A one-dimensional cluster ABC with contact forces

The real line holds one particle A of mass 2, one particle B of mass 1 and one particle C of mass 3. H = Σpᵢ²/2mᵢ + Σgᵢⱼδ(xᵢ − xⱼ) over three pairs (ħ = 1), where g(AB) = −1, g(AC) = −3 and g(BC) = −4. Is ABC stable, and where is the bottom E of its spectrum?

Decimal bounds, including those on the margin of stability, are rounded outwards (lower ones down, upper ones up). Percentages come from the printed bounds.

A pair of reduced mass μ has the cusp exp(−κ|x|), with κ = −μg: κ(AB) = 1 × 2/3 = 2/3, κ(AC) = 3 × 6/5 = 18/5 and κ(BC) = 4 × 3/4 = 3. So AB is bound at −½ × 2/3 × 1 = −1/3, AC is bound at −½ × 18/5 × 3 = −27/5 and BC is bound at −½ × 3 × 4 = −6.

Hall–Post: the internal kinetic energy is the sum of the pairs' relative ones with weights (mᵢ + mⱼ)/6, and each weight divides that pair's energy. That gives E ≥ −(1/3)/(1/2) − (27/5)/(5/6) − 6/(2/3) = −1211/75 ≥ −16.1467.

Barta: E is at least the least Hψ/ψ of any positive ψ. The product ψ of the three cusps cancels every δ, and decays in each gap at the rate a = Σκ of the pairs spanning it. With vᵢ = −∂ᵢ ln ψ/mᵢ, the three orderings up to reflection have
ordering | a | v | Hψ/ψ = −Σ½mv² | probability
ABC | 64/15, 33/5 | −32/15, −7/3, 11/5 | −1024/225 − 49/18 − 363/50 = −218/15 | 55/218
ACB | 64/15, 11/3 | −32/15, 1/5, 11/3 | −1024/225 − 3/50 − 121/18 = −34/3 | 99/218
BAC | 11/3, 33/5 | −11/3, −22/15, 11/5 | −121/18 − 484/225 − 363/50 = −242/15 | 32/109
The least value, in BAC, proves E ≥ −242/15 ≥ −16.1334. The probabilities go as 1/Πa, and averaging gives E ≤ −22154/1635 ≤ −13.5498.

The v need not be a gradient. Squaring ∂ᵢ + mᵢvᵢ proves E ≥ −max Σ½mv² whenever the separation speeds of two neighbours, before and after their exchange, add up to at least −2g: 2 for AB, 6 for AC and 8 for BC. The optimum rounds to this, with v reversed and negated in mirror images.
ordering | v | Σ½mv²
ABC | −2.12, −2.15, 2.13 | 13.611
ACB | −2.37, 0.26, 3.98 | 13.6385
BAC | −3.38, −1.35, 2.02 | 13.6553
In ACB, for instance, AC has 2.63 + 3.37 = 6 with CAB and CB has 3.72 + 4.28 = 8 with ABC. Hence E ≥ −13.6553.

For an upper bound, let the rate in a gap depend freely on the two groups that it separates: a = 4.5 for A–BC, 3.7 for B–AC and 6.4 for C–AB.
ordering | probability | v | Σ½mv² | contacts Σga
ABC | 0.2534 | −2.25, −1.9, 32/15 | 13.69 | −4.5 − 25.6 = −30.1
ACB | 0.4384 | −2.25, 4/15, 3.7 | 12.01 | −13.5 − 14.8 = −28.3
BAC | 0.3082 | −3.7, −1.35, 32/15 | 15.49 | −3.7 − 19.2 = −22.9
The unrounded entries give E ≤ −13.5792, and sums of 3, 8 and 24 such functions give −13.5889, −13.6010 and −13.6035 (0.37 s).

Against E ≤ −13.6035, relative gaps are 19% for Hall–Post, 19% for Barta and 0.25% for the unrounded v, whose bound is −13.6369 (4 ms). Uncertified, the optimum's multipliers (and the trial state) give probability 0.416 (0.431) to ACB, 0.325 (0.313) to BAC and 0.259 (0.256) to ABC, while ⟨δ⟩ is 2.20 (2.24) for AB, 3.95 (3.93) for AC and 3.31 (3.29) for BC.

Thresholds are −6 for A + BC, −27/5 for B + AC and −1/3 for C + AB. So ABC is stable, by at least 7.6035 and at most 7.6369, against A + BC.